# A lower bound from separate bonds, with squares for the couplings between them: two C–O σ bonds of dimethoxymethane

Dimethoxymethane (C₃H₈O₂, SMILES COCOC, with its heavy atoms numbered from the left). Bond lengths in Å: C3–O4 1.38; O4–C5 1.42. We keep 4 electrons in 4 atom-centred combinations of RHF/6-31G orbitals, and freeze the other 38. They are 1 = sp(C3→O4), 2 = sp(O4→C3), 3 = sp(O4→C5), 4 = sp(C5→O4). Only the Coulomb integrals (pp|qq) and the larger exchange integrals (pq|pq) are kept, and the mean field of the others is included in h.

H = Σ h_pq E_pq + ½ Σ (pq|rs) (E_pq E_rs − δ_qr E_ps), where E_pq = a†_p↑ a_q↑ + a†_p↓ a_q↓. It is defined by these rounded integrals, in units of 10 millihartree, with h_pq = h_qp and (pq|rs) = (qp|rs) = (rs|pq). Any others are zero.
h11 = −170, h22 = −277, h33 = −276, h44 = −163, h12 = −51, h13 = −8, h14 = −10, h23 = −19, h24 = −6, h34 = −46
(11|11) = 78, (11|22) = 54, (11|33) = 42, (11|44) = 28, (22|22) = 106, (22|33) = 83, (22|44) = 40, (33|33) = 105, (33|44) = 52, (44|44) = 75
(23|23) = 8

Proved bounds are rounded outwards, the gaps between them come from the printed numbers, and a number after “at most” is rounded up. Means, estimates and other approximate numbers below are rounded one at a time, so a list of them can miss its exact total in the last digit, and one that shows as zero may just be small. The bounds and gains that are used to compare choices come from unrounded coefficients, so a proof with rounded ones can differ from them. Choices that are combined are tuned again together, so their gains do not simply add.

The aim is to bound the lowest energy E of 4 electrons from below, while solving nothing larger than two orbitals. Write E12 for E_pq with p = 1 and q = 2, n1 = E11, T12 = E12 + E21, d1 = n1 (n1 − 1)/2 for double occupation, and |X|² = X†X.

An exchange integral K = (pq|pq) contributes −½ K n_p n_q − 2K S_p·S_q + K P_pq to H, where S_p is the spin in orbital p and P_pq = (E_pq² + E_qp²)/2 moves a pair. Between fragments, count its first term as part of the Coulomb repulsion.

## Choosing the fragments

Keep together pairs of orbitals that form bonds in the Hartree–Fock state, and give each fragment the number of electrons that it has there, rounded:
A: orbitals 1 and 2, joined by h12 = −51, with two electrons
B: orbitals 3 and 4, joined by h34 = −46, with two electrons
Solving each bond in the mean field of the rest gives occupations near m = (0.8, 1.2, 1.3, 0.7). The potential that these put on each orbital from the other fragments is (74.2, 130.7, 128.4, 70.4). Measure each fragment's excess of electrons Q, and each bond's dipole D, from them:
QA = n1 + n2 − 2, QB = n3 + n4 − 2
DA = (n1 − n2)/2 + 0.2, DB = (n3 − n4)/2 − 0.3

Then, with the mean field's double counting as the constant,
H = −216.2 + HA + HB + W − 8 T13 − 10 T14 − 19 T23 − 6 T24 − 16 S2·S3 + 8 P23
HA = −95.8 n1 − 146.3 n2 + 78 d1 + 106 d2 + 54 n1 n2 − 51 T12
HB = −147.6 n3 − 92.6 n4 + 105 d3 + 75 d4 + 52 n3 n4 − 46 T34
W = 47.25 QA QB + 26.5 QA DB − 24.5 QB DA − 25 DA DB

## A trial state

Each bond's lowest singlet comes from a 3 × 3 matrix. With the electrons created in the order of their orbitals, up before down, the fragments' states are close to
φA = 27|20⟩ + 44|↑↓⟩ − 44|↓↑⟩ + 50|02⟩, with ⟨HA⟩ ≈ −277.26 and ⟨DA²⟩ ≈ 0.39
φB = 50|20⟩ + 43|↑↓⟩ − 43|↓↑⟩ + 25|02⟩, with ⟨HB⟩ ≈ −268.76 and ⟨DB²⟩ ≈ 0.38
From the unrounded means, their product Φ has an energy of about −762.24. Mixing in a little of what the couplings do to it, in amounts that are tuned numerically with the whole of H, gives
ψ = (1 + 0.1 DA DB + 0.02 E13 + 0.02 E14 + 0.05 E23 + 0.03 E24 + 0.05 E31 + 0.06 E32 + 0.01 E41 + 0.02 E42) Φ
and summing exactly over its determinants shows that E ≤ −762.94.

## A first bound

Each T lies between −2 and 2, so the hops between fragments contribute at least −86. Each P_pq − 2 S_p·S_q is at least −1, as its two parts act on different occupations, so the exchange contributes at least −8. W has only cross terms, and since 2xy ≥ −x² − y², it becomes a sum of squares once enough of each Q² and D² is added. What is added is subtracted from that fragment's Hamiltonian. The amounts are tuned numerically. A Q² costs nothing so long as the fragment still prefers its own number of electrons, but a D² costs its mean value, so the tuning keeps those small.

Completing squares exactly, with the last Q eliminated, confirms that
W + 59.5 QA² + 56.2 QB² + 17 DA² + 17.6 DB² ≥ 0.
Subtract from each fragment's Hamiltonian all the terms that were added for it to complete squares, and also μQ, with μ = −22, which changes nothing as the Q add up to zero. Its lowest levels with each number of electrons, rounded down, are then these.

| fragment | 0 | 1 | 2 | 3 | 4 |
| --- | --- | --- | --- | --- | --- |
| A | −282.68 | −262.97 | −284.29 | −257.19 | −278.88 |
| B | −270.39 | −255.37 | −275.86 | −253.05 | −274.79 |

Adding the lowest of each gives E ≥ −216.2 − 86 − 8 − 284.29 − 275.86 = −870.35.

The lower bound is at most 107.41 below the upper bound. Evaluating each nonnegative part in ψ shows where that slack lies.

| part | slack |
| --- | --- |
| the bound on the hops | 85.44 |
| the bound on the exchange | 8.01 |
| the quadratic form | 12.84 |
| fragment A, above its lowest level | 0.55 |
| fragment B, above its lowest level | 0.57 |

## What to improve

The couplings lower the energy from Φ to ψ by only about 0.70, as they act at second order, while this bound pays for them at first order. The cure is to use squares whose large part gives zero on Φ.

For the hops, it may help to use each bond's bonding and antibonding orbitals, which are nearly full and nearly empty unless the bond is stretched. Name them after the bond, with a star for antibonding. Before normalizing, simple ones are
A = (3, 4) and A* = (4, −3) on orbitals 1 and 2, with ⟨nA*⟩ ≈ 0.01 in φA
B = (4, 3) and B* = (3, −4) on orbitals 3 and 4, with ⟨nB*⟩ ≈ 0.02 in φB
Between the normalized orbitals, the hops are
−22.48 T(A, B) − 3.36 T(A, B*) + 1.36 T(A*, B) + 6.52 T(A*, B*)

With the best coefficients, better squares would gain this much (computed, not proved).

| better squares for | gain |
| --- | --- |
| the hops as they stand | 20.45 |
| the hops in terms of bonding and antibonding orbitals | 82.09 |
| the exchange | 6.12 |
| the dipoles | 12.89 |

Combined with the exchange and the dipoles, the two ways of treating the hops would gain about 43.61 and 102.13 in all, when tuned together. Treat the hops in terms of bonding and antibonding orbitals, the exchange and the dipoles.

Besides rounding, two things can make a proof fall short: its tuning leaves safety margins, and it doesn't split a coupling between two fragments if either unrounded part would be under a fifth of it.

## Squares for the hops that Pauli's principle blocks

A hop τ T between two nearly full orbitals p and q can hardly act. Summing over spin, |α a_p† − τ a_q†|²/α = τ T_pq + α (2 − n_p) + (τ²/α)(2 − n_q), in which both new terms nearly vanish on Φ. Between two nearly empty orbitals, use |α a_p + τ a_q|²/α in the same way. With α tuned, and rounding up,
−22.48 T(A, B) + 21.33(2 − nA) + 23.7(2 − nB) ≥ 0
6.52 T(A*, B*) + 7.51 nA* + 5.67 nB* ≥ 0

## Squares for the charge transfer

Let [Q > 0] and [Q < 0] project on too many and too few electrons in the fragment of orbital p. Removing an electron from p either starts from Q > 0 or ends at Q < 0, so, summing over spin,
|α a_p [Q > 0] + τ a_q|²/α + |α′ a_p† [Q < 0] − τ a_q†|²/α′ = τ T_pq + α n_p [Q > 0] + (τ²/α) n_q + α′ (2 − n_p) [Q < 0] + (τ²/α′)(2 − n_q).
The terms with α and α′ act only on ionized fragments, whose levels have room to come down. A hop's coefficient can be split into a part τ for each of its ends, to use the room in both fragments. With tuned values, and rounding up,
−3.36 T(A, B*) + 26 nB* [QB > 0] + 0.44 nA + 6.81(2 − nB*) [QB < 0] + 1.66(2 − nA) ≥ 0
1.36 T(A*, B) + 18 nA* [QA > 0] + 0.11 nB + 1.7(2 − nA*) [QA < 0] + 1.09(2 − nB) ≥ 0

## Squares for the exchange

The spin S_p of one orbital in a bond turns the bond's singlet into its triplet. So does the anti-Hermitian spin current S_pq − S_qp, where S_pq = ½ a_p† σ a_q with σ the Pauli matrices. A combination Y of the two annihilates the singlet if, apart from its sign, the current's coefficient is the covalent amplitude divided by the sum of the ionic ones. Rounding that gives
Y2 = S2 + 0.57(S12 − S21)
Y3 = S3 − 0.57(S34 − S43)

For a spin S_r in another fragment, summing over components, |α Y_p + ½ τ S_r|²/α = τ S_p·S_r + α |Y_p|² + (τ²/4α) S_r², and α can grow until an excited level of p's fragment comes down to its ground state. With tuned values, and rounding up,
−12 S2·S3 + 24|Y2|² + 1.5 S3² ≥ 0
−4 S2·S3 + 7.6|Y3|² + 0.53 S2² ≥ 0

Removing a pair from orbital p, with b_p = a_p↓ a_p↑, either starts from Q > 0 in its fragment or ends at Q < −1. With brackets for the projectors on these, and e_p = 1 − n_p + d_p for an empty orbital, the squares |α b_p [Q > 0] + τ b_q|²/α + |α′ b_p† [Q < −1] + τ b_q†|²/α′ give, after rounding up,
5 P23 + 28 d2 [QA > 0] + 0.9 d3 + 33 e2 [QA < −1] + 0.76 e3 ≥ 0
3 P23 + 18 d3 [QB > 0] + 0.5 d2 + 33 e3 [QB < −1] + 0.28 e2 ≥ 0

## Squares for the dispersion

Give half of each product of two dipoles to each of its bonds. The terms of W with a dipole are then Σ D V, where the fields are
VA = −24.5 QB − 12.5 DB
VB = 26.5 QA − 12.5 DA
D doesn't vanish on a bond's state φ, but the anti-Hermitian current E_pq − E_qp excites φ in nearly the same way. So R = D + y (E_pq − E_qp) nearly annihilates it, when y minimizes the length of Rφ:
RA = DA − 0.41(E12 − E21), with ⟨|RA|²⟩ ≈ 0.004 in φA
RB = DB − 0.4(E34 − E43), with ⟨|RB|²⟩ ≈ 0.003 in φB
The current drops out of the cross term of the square w |R + V/2w|² = w |R|² + D V + V²/4w, because it commutes with V. That replaces D V by −V²/4w, a polarization energy, and subtracts w |R|² from the bond's Hamiltonian. So w can grow until that brings one of the bond's other levels down to φ. Tuning all the coefficients together gives w = 37.1 for A and w = 35.3 for B. What is left of W is its terms with two Q, which we call W′.

## The improved bound

Completing squares exactly, with the last Q eliminated, confirms that
W′ − VA²/148.4 − VB²/141.2 + 37.5 QA² + 31.4 QB² + 2 DA² + 1.8 DB² ≥ 0.
Subtract from each fragment's Hamiltonian all the terms that were added for it to complete squares, and also μQ, with μ = −22, which changes nothing as the Q add up to zero. Its lowest levels with each number of electrons, rounded down, are then these.

| fragment | 0 | 1 | 2 | 3 | 4 |
| --- | --- | --- | --- | --- | --- |
| A | −278.23 | −279.80 | −280.33 | −278.97 | −272.17 |
| B | −269.90 | −271.36 | −271.76 | −270.40 | −259.80 |

Adding the lowest of each gives E ≥ −216.2 − 280.33 − 271.76 = −768.29.

The lower bound is at most 5.35 below the upper bound. Evaluating each nonnegative part in ψ shows where that slack lies.

| part | slack |
| --- | --- |
| the squares for T(A, B) | 0.67 |
| the squares for T(A, B*) | 0.57 |
| the squares for T(A*, B) | 0.18 |
| the squares for T(A*, B*) | 0.24 |
| the squares for S2·S3 | 0.85 |
| the squares for P23 | 0.65 |
| the square with RA | 0.27 |
| the square with RB | 0.25 |
| the quadratic form | 0.67 |
| fragment A, above its lowest level | 0.46 |
| fragment B, above its lowest level | 0.54 |

## Result

So −768.29 ≤ E ≤ −762.94 is proved for this Hamiltonian. The window is 5.35 wide (about 54 millihartree). Diagonalizing in floating point gives E ≈ −763.07, which isn't part of the proof.

# The same method for two C–O σ bonds of dimethoxymethane with its O4–C5 bond stretched to 1.65 Å

Dimethoxymethane (C₃H₈O₂, SMILES COCOC, with its heavy atoms numbered from the left), with its O4–C5 bond stretched from 1.42 to 1.65 Å. Bond lengths in Å: C3–O4 1.38. We keep 4 electrons in 4 atom-centred combinations of RHF/6-31G orbitals, and freeze the other 38. They are 1 = sp(C3→O4), 2 = sp(O4→C3), 3 = sp(O4→C5), 4 = sp(C5→O4). Only the Coulomb integrals (pp|qq) and the larger exchange integrals (pq|pq) are kept, and the mean field of the others is included in h.

H = Σ h_pq E_pq + ½ Σ (pq|rs) (E_pq E_rs − δ_qr E_ps), where E_pq = a†_p↑ a_q↑ + a†_p↓ a_q↓. It is defined by these rounded integrals, in units of 10 millihartree, with h_pq = h_qp and (pq|rs) = (qp|rs) = (rs|pq). Any others are zero.
h11 = −169, h22 = −269, h33 = −257, h44 = −147, h12 = −50, h13 = −7, h14 = −7, h23 = −16, h24 = −2, h34 = −29
(11|11) = 78, (11|22) = 54, (11|33) = 42, (11|44) = 25, (22|22) = 105, (22|33) = 81, (22|44) = 35, (33|33) = 95, (33|44) = 44, (44|44) = 70
(23|23) = 8

The aim is to bound the lowest energy E of 4 electrons from below, while solving nothing larger than two orbitals.

## Choosing the fragments

Keep together pairs of orbitals that form bonds in the Hartree–Fock state, and give each fragment the number of electrons that it has there, rounded:
A: orbitals 1 and 2, joined by h12 = −50, with two electrons
B: orbitals 3 and 4, joined by h34 = −29, with two electrons
Solving each bond in the mean field of the rest gives occupations near m = (0.8, 1.2, 1.3, 0.7). The potential that these put on each orbital from the other fragments is (72.1, 124.6, 126, 62). Measure each fragment's excess of electrons Q, and each bond's dipole D, from them:
QA = n1 + n2 − 2, QB = n3 + n4 − 2
DA = (n1 − n2)/2 + 0.2, DB = (n3 − n4)/2 − 0.3

Then, with the mean field's double counting as the constant,
H = −207.2 + HA + HB + W − 7 T13 − 7 T14 − 16 T23 − 2 T24 − 16 S2·S3 + 8 P23
HA = −96.9 n1 − 144.4 n2 + 78 d1 + 105 d2 + 54 n1 n2 − 50 T12
HB = −131 n3 − 85 n4 + 95 d3 + 70 d4 + 44 n3 n4 − 29 T34
W = 44.75 QA QB + 29.5 QA DB − 22.5 QB DA − 25 DA DB

## A trial state

Each bond's lowest singlet comes from a 3 × 3 matrix. With the electrons created in the order of their orbitals, up before down, the fragments' states are close to
φA = 28|20⟩ + 45|↑↓⟩ − 45|↓↑⟩ + 50|02⟩, with ⟨HA⟩ ≈ −274.18 and ⟨DA²⟩ ≈ 0.39
φB = 50|20⟩ + 45|↑↓⟩ − 45|↓↑⟩ + 22|02⟩, with ⟨HB⟩ ≈ −218.70 and ⟨DB²⟩ ≈ 0.34
From the unrounded means, their product Φ has an energy of about −700.09. Mixing in a little of what the couplings do to it, in amounts that are tuned numerically with the whole of H, gives
ψ = (1 + 0.12 DA DB + 0.01 E13 + 0.02 E14 + 0.04 E23 + 0.02 E24 + 0.07 E31 + 0.1 E32 + 0.01 E42) Φ
and summing exactly over its determinants shows that E ≤ −701.23.

## A first bound

Each T lies between −2 and 2, so the hops between fragments contribute at least −64. Each P_pq − 2 S_p·S_q is at least −1, as its two parts act on different occupations, so the exchange contributes at least −8.

Completing squares exactly, with the last Q eliminated, confirms that
W + 58.9 QA² + 43.9 QB² + 17.1 DA² + 19.7 DB² ≥ 0.
Subtract from each fragment's Hamiltonian all the terms that were added for it to complete squares, and also μQ, with μ = −22, which changes nothing as the Q add up to zero. Its lowest levels with each number of electrons, rounded down, are then these.

| fragment | 0 | 1 | 2 | 3 | 4 |
| --- | --- | --- | --- | --- | --- |
| A | −280.29 | −260.49 | −281.27 | −254.78 | −275.89 |
| B | −221.38 | −214.26 | −226.01 | −211.46 | −224.38 |

Adding the lowest of each gives E ≥ −207.2 − 64 − 8 − 281.27 − 226.01 = −786.48.

The lower bound is at most 85.25 below the upper bound.

| part | slack |
| --- | --- |
| the bound on the hops | 62.46 |
| the bound on the exchange | 8.02 |
| the quadratic form | 13.15 |
| fragment A, above its lowest level | 0.76 |
| fragment B, above its lowest level | 0.86 |

## What to improve

The couplings lower the energy from Φ to ψ by only about 1.14, as they act at second order, while this bound pays for them at first order.

For the hops, it may help to use each bond's bonding and antibonding orbitals, which are nearly full and nearly empty unless the bond is stretched. Before normalizing, simple ones are
A = (3, 4) and A* = (4, −3) on orbitals 1 and 2, with ⟨nA*⟩ ≈ 0.02 in φA
B = (4, 3) and B* = (3, −4) on orbitals 3 and 4, with ⟨nB*⟩ ≈ 0.04 in φB
Between the normalized orbitals, the hops are
−17.08 T(A, B) − 5.56 T(A, B*) + 0.56 T(A*, B) + 5.92 T(A*, B*)

With the best coefficients, better squares would gain this much (computed, not proved).

| better squares for | gain |
| --- | --- |
| the hops as they stand | 16.21 |
| the hops in terms of bonding and antibonding orbitals | 58.16 |
| the exchange | 5.71 |
| the dipoles | 13.03 |

Combined with the exchange and the dipoles, the two ways of treating the hops would gain about 38.74 and 77.36 in all, when tuned together. Treat the hops in terms of bonding and antibonding orbitals, the exchange and the dipoles.

## Squares for the hops that Pauli's principle blocks

With α tuned, and rounding up,
−17.08 T(A, B) + 18.5(2 − nA) + 15.77(2 − nB) ≥ 0
5.92 T(A*, B*) + 9.33 nA* + 3.76 nB* ≥ 0

## Squares for the charge transfer

With tuned values, and rounding up,
−1.68 T(A, B*) + 3.8 nA [QA > 0] + 0.75 nB* + 7.5(2 − nA) [QA < 0] + 0.38(2 − nB*) ≥ 0
−3.88 T(A, B*) + 17 nB* [QB > 0] + 0.89 nA + 7.05(2 − nB*) [QB < 0] + 2.14(2 − nA) ≥ 0
0.56 T(A*, B) + 0.46 nB [QB > 0] + 0.69 nA* + 4.9(2 − nB) [QB < 0] + 0.07(2 − nA*) ≥ 0

## Squares for the exchange

The spin S_p of one orbital in a bond turns the bond's singlet into its triplet. So does the anti-Hermitian spin current S_pq − S_qp, where S_pq = ½ a_p† σ a_q with σ the Pauli matrices. A combination Y of the two annihilates the singlet if, apart from its sign, the current's coefficient is the covalent amplitude divided by the sum of the ionic ones. Rounding that gives
Y2 = S2 + 0.58(S12 − S21)

With tuned values, and rounding up,
−16 S2·S3 + 21.9|Y2|² + 2.93 S3² ≥ 0

Removing a pair from orbital p, with b_p = a_p↓ a_p↑, either starts from Q > 0 in its fragment or ends at Q < −1. With brackets for the projectors on these, and e_p = 1 − n_p + d_p for an empty orbital, the squares |α b_p [Q > 0] + τ b_q|²/α + |α′ b_p† [Q < −1] + τ b_q†|²/α′ give
6 P23 + 26 d2 [QA > 0] + 1.39 d3 + 22.5 e2 [QA < −1] + 1.6 e3 ≥ 0
2 P23 + 9.2 d3 [QB > 0] + 0.44 d2 + 36 e3 [QB < −1] + 0.12 e2 ≥ 0

## Squares for the dispersion

The terms of W with a dipole are then Σ D V, where the fields are
VA = −22.5 QB − 12.5 DB
VB = 29.5 QA − 12.5 DA
D doesn't vanish on a bond's state φ, but the anti-Hermitian current E_pq − E_qp excites φ in nearly the same way. So R = D + y (E_pq − E_qp) nearly annihilates it, when y minimizes the length of Rφ:
RA = DA − 0.41(E12 − E21), with ⟨|RA|²⟩ ≈ 0.003 in φA
RB = DB − 0.36(E34 − E43), with ⟨|RB|²⟩ ≈ 0.006 in φB
Tuning all the coefficients together gives w = 39.9 for A and w = 30 for B.

## The improved bound

Completing squares exactly, with the last Q eliminated, confirms that
W′ − VA²/159.6 − VB²/120 + 40.7 QA² + 22.9 QB² + 3.1 DA² + 2.1 DB² ≥ 0.
Subtract from each fragment's Hamiltonian all the terms that were added for it to complete squares, and also μQ, with μ = −16, which changes nothing as the Q add up to zero. Its lowest levels with each number of electrons, rounded down, are then these.

| fragment | 0 | 1 | 2 | 3 | 4 |
| --- | --- | --- | --- | --- | --- |
| A | −275.56 | −277.25 | −278.37 | −277.78 | −271.98 |
| B | −220.29 | −222.80 | −223.68 | −223.34 | −208.02 |

Adding the lowest of each gives E ≥ −207.2 − 278.37 − 223.68 = −709.25.

The lower bound is at most 8.02 below the upper bound.

| part | slack |
| --- | --- |
| the squares for T(A, B) | 0.95 |
| the squares for T(A, B*) | 1.40 |
| the squares for T(A*, B) | 0.13 |
| the squares for T(A*, B*) | 0.37 |
| the squares for S2·S3 | 1.33 |
| the squares for P23 | 0.85 |
| the square with RA | 0.18 |
| the square with RB | 0.44 |
| the quadratic form | 1.16 |
| fragment A, above its lowest level | 0.44 |
| fragment B, above its lowest level | 0.76 |
| rounding of the total and of the rows above | 0.01 |

## Result

So −709.25 ≤ E ≤ −701.23 is proved for this Hamiltonian. The window is 8.02 wide (about 80 millihartree). Diagonalizing in floating point gives E ≈ −701.39, which isn't part of the proof.

# The same method for two C–O σ bonds of dimethoxymethane with its O4–C5 bond stretched to 2.00 Å

Dimethoxymethane (C₃H₈O₂, SMILES COCOC, with its heavy atoms numbered from the left), with its O4–C5 bond stretched from 1.42 to 2.00 Å. Bond lengths in Å: C3–O4 1.38. We keep 4 electrons in 4 atom-centred combinations of RHF/6-31G orbitals, and freeze the other 38. They are 1 = sp(C3→O4), 2 = sp(O4→C3), 3 = sp(O4→C5), 4 = sp(C5→O4). Only the Coulomb integrals (pp|qq) and the larger exchange integrals (pq|pq) are kept, and the mean field of the others is included in h.

H = Σ h_pq E_pq + ½ Σ (pq|rs) (E_pq E_rs − δ_qr E_ps), where E_pq = a†_p↑ a_q↑ + a†_p↓ a_q↓. It is defined by these rounded integrals, in units of 10 millihartree, with h_pq = h_qp and (pq|rs) = (qp|rs) = (rs|pq). Any others are zero.
h11 = −167, h22 = −261, h33 = −237, h44 = −127, h12 = −50, h13 = −8, h14 = −5, h23 = −12, h24 = 1, h34 = −16
(11|11) = 78, (11|22) = 53, (11|33) = 42, (11|44) = 23, (22|22) = 105, (22|33) = 78, (22|44) = 29, (33|33) = 85, (33|44) = 35, (44|44) = 64
(23|23) = 7

The aim is to bound the lowest energy E of 4 electrons from below, while solving nothing larger than two orbitals.

## Choosing the fragments

Keep together pairs of orbitals that form bonds in the Hartree–Fock state, and give each fragment the number of electrons that it has there, rounded:
A: orbitals 1 and 2, joined by h12 = −50, with two electrons
B: orbitals 3 and 4, joined by h34 = −16, with two electrons
Solving each bond in the mean field of the rest gives occupations near m = (0.8, 1.2, 1.3, 0.7). The potential that these put on each orbital from the other fragments is (70.7, 117.15, 123, 53.2). Measure each fragment's excess of electrons Q, and each bond's dipole D, from them:
QA = n1 + n2 − 2, QB = n3 + n4 − 2
DA = (n1 − n2)/2 + 0.2, DB = (n3 − n4)/2 − 0.3

Then, with the mean field's double counting as the constant,
H = −197.14 + HA + HB + W − 8 T13 − 5 T14 − 12 T23 + T24 − 14 S2·S3 + 7 P23
HA = −96.3 n1 − 143.85 n2 + 78 d1 + 105 d2 + 53 n1 n2 − 50 T12
HB = −114 n3 − 73.8 n4 + 85 d3 + 64 d4 + 35 n3 n4 − 16 T34
W = 42.125 QA QB + 32.25 QA DB − 19.25 QB DA − 26.5 DA DB

## A trial state

Each bond's lowest singlet comes from a 3 × 3 matrix. With the electrons created in the order of their orbitals, up before down, the fragments' states are close to
φA = 28|20⟩ + 45|↑↓⟩ − 45|↓↑⟩ + 50|02⟩, with ⟨HA⟩ ≈ −273.60 and ⟨DA²⟩ ≈ 0.39
φB = 50|20⟩ + 50|↑↓⟩ − 50|↓↑⟩ + 18|02⟩, with ⟨HB⟩ ≈ −174.61 and ⟨DB²⟩ ≈ 0.28
From the unrounded means, their product Φ has an energy of about −645.37. Mixing in a little of what the couplings do to it, in amounts that are tuned numerically with the whole of H, gives
ψ = (1 + 0.13 DA DB + 0.02 E13 + 0.03 E14 + 0.1 E31 + 0.13 E32) Φ
and summing exactly over its determinants shows that E ≤ −647.15.

## A first bound

Each T lies between −2 and 2, so the hops between fragments contribute at least −52. Each P_pq − 2 S_p·S_q is at least −1, as its two parts act on different occupations, so the exchange contributes at least −7.

Completing squares exactly, with the last Q eliminated, confirms that
W + 58.8 QA² + 33.7 QB² + 16.9 DA² + 22.9 DB² ≥ 0.
Subtract from each fragment's Hamiltonian all the terms that were added for it to complete squares, and also μQ, with μ = −22, which changes nothing as the Q add up to zero. Its lowest levels with each number of electrons, rounded down, are then these.

| fragment | 0 | 1 | 2 | 3 | 4 |
| --- | --- | --- | --- | --- | --- |
| A | −279.88 | −259.78 | −280.57 | −254.90 | −277.18 |
| B | −180.87 | −178.15 | −181.93 | −172.92 | −179.47 |

Adding the lowest of each gives E ≥ −197.14 − 52 − 7 − 280.57 − 181.93 = −718.64.

The lower bound is at most 71.49 below the upper bound.

| part | slack |
| --- | --- |
| the bound on the hops | 49.18 |
| the bound on the exchange | 7.00 |
| the quadratic form | 13.23 |
| fragment A, above its lowest level | 0.96 |
| fragment B, above its lowest level | 1.12 |

## What to improve

The couplings lower the energy from Φ to ψ by only about 1.78, as they act at second order, while this bound pays for them at first order.

For the hops, it may help to use each bond's bonding and antibonding orbitals, which are nearly full and nearly empty unless the bond is stretched. Before normalizing, simple ones are
A = (3, 4) and A* = (4, −3) on orbitals 1 and 2, with ⟨nA*⟩ ≈ 0.02 in φA
B = (4, 3) and B* = (3, −4) on orbitals 3 and 4, with ⟨nB*⟩ ≈ 0.09 in φB
Between the normalized orbitals, the hops are
−12.84 T(A, B) − 6.88 T(A, B*) − 2.12 T(A*, B) + 4.16 T(A*, B*)

With the best coefficients, better squares would gain this much (computed, not proved).

| better squares for | gain |
| --- | --- |
| the hops as they stand | 12.49 |
| the hops in terms of bonding and antibonding orbitals | 43.02 |
| the exchange | 4.85 |
| the dipoles | 12.26 |

Combined with the exchange and the dipoles, the two ways of treating the hops would gain about 31.92 and 57.85 in all, when tuned together. Treat the hops in terms of bonding and antibonding orbitals, the exchange and the dipoles.

## Squares for the hops that Pauli's principle blocks

With α tuned, and rounding up,
−12.84 T(A, B) + 19.9(2 − nA) + 8.29(2 − nB) ≥ 0
4.16 T(A*, B*) + 7.39 nA* + 2.35 nB* ≥ 0

## Squares for the charge transfer

With tuned values, and rounding up,
−4.32 T(A, B*) + 6.98 nA [QA > 0] + 2.68 nB* + 12(2 − nA) [QA < 0] + 1.56(2 − nB*) ≥ 0
−2.56 T(A, B*) + 7 nB* [QB > 0] + 0.94 nA + 2.78(2 − nB*) [QB < 0] + 2.36(2 − nA) ≥ 0
−2.12 T(A*, B) + 1.97 nB [QB > 0] + 2.29 nA* + 7.4(2 − nB) [QB < 0] + 0.61(2 − nA*) ≥ 0

## Squares for the exchange

The spin S_p of one orbital in a bond turns the bond's singlet into its triplet. So does the anti-Hermitian spin current S_pq − S_qp, where S_pq = ½ a_p† σ a_q with σ the Pauli matrices. A combination Y of the two annihilates the singlet if, apart from its sign, the current's coefficient is the covalent amplitude divided by the sum of the ionic ones. Rounding that gives
Y2 = S2 + 0.58(S12 − S21)

With tuned values, and rounding up,
−14 S2·S3 + 14.5|Y2|² + 3.38 S3² ≥ 0

Removing a pair from orbital p, with b_p = a_p↓ a_p↑, either starts from Q > 0 in its fragment or ends at Q < −1. With brackets for the projectors on these, and e_p = 1 − n_p + d_p for an empty orbital, the squares |α b_p [Q > 0] + τ b_q|²/α + |α′ b_p† [Q < −1] + τ b_q†|²/α′ give
7 P23 + 11.9 d2 [QA > 0] + 4.12 d3 + 10.3 e2 [QA < −1] + 4.76 e3 ≥ 0

## Squares for the dispersion

The terms of W with a dipole are then Σ D V, where the fields are
VA = −19.25 QB − 13.25 DB
VB = 32.25 QA − 13.25 DA
D doesn't vanish on a bond's state φ, but the anti-Hermitian current E_pq − E_qp excites φ in nearly the same way. So R = D + y (E_pq − E_qp) nearly annihilates it, when y minimizes the length of Rφ:
RA = DA − 0.41(E12 − E21), with ⟨|RA|²⟩ ≈ 0.003 in φA
RB = DB − 0.31(E34 − E43), with ⟨|RB|²⟩ ≈ 0.016 in φB
Tuning all the coefficients together gives w = 41.7 for A and w = 24.9 for B.

## The improved bound

Completing squares exactly, with the last Q eliminated, confirms that
W′ − VA²/166.8 − VB²/99.6 + 41.7 QA² + 19.3 QB² + 5.8 DA² + 2.7 DB² ≥ 0.
Subtract from each fragment's Hamiltonian all the terms that were added for it to complete squares, and also μQ, with μ = −14, which changes nothing as the Q add up to zero. Its lowest levels with each number of electrons, rounded down, are then these.

| fragment | 0 | 1 | 2 | 3 | 4 |
| --- | --- | --- | --- | --- | --- |
| A | −276.74 | −278.40 | −279.78 | −279.58 | −273.10 |
| B | −152.51 | −183.61 | −184.26 | −183.86 | −170.41 |

Adding the lowest of each gives E ≥ −197.14 − 279.78 − 184.26 = −661.18.

The lower bound is at most 14.03 below the upper bound.

| part | slack |
| --- | --- |
| the squares for T(A, B) | 1.25 |
| the squares for T(A, B*) | 3.11 |
| the squares for T(A*, B) | 1.14 |
| the squares for T(A*, B*) | 0.43 |
| the squares for S2·S3 | 1.70 |
| the squares for P23 | 1.54 |
| the square with RA | 0.19 |
| the square with RB | 0.92 |
| the quadratic form | 2.15 |
| fragment A, above its lowest level | 0.38 |
| fragment B, above its lowest level | 1.20 |
| rounding of the total and of the rows above | 0.02 |

## Result

So −661.18 ≤ E ≤ −647.15 is proved for this Hamiltonian. The window is 14.03 wide (about 140 millihartree). Diagonalizing in floating point gives E ≈ −647.38, which isn't part of the proof.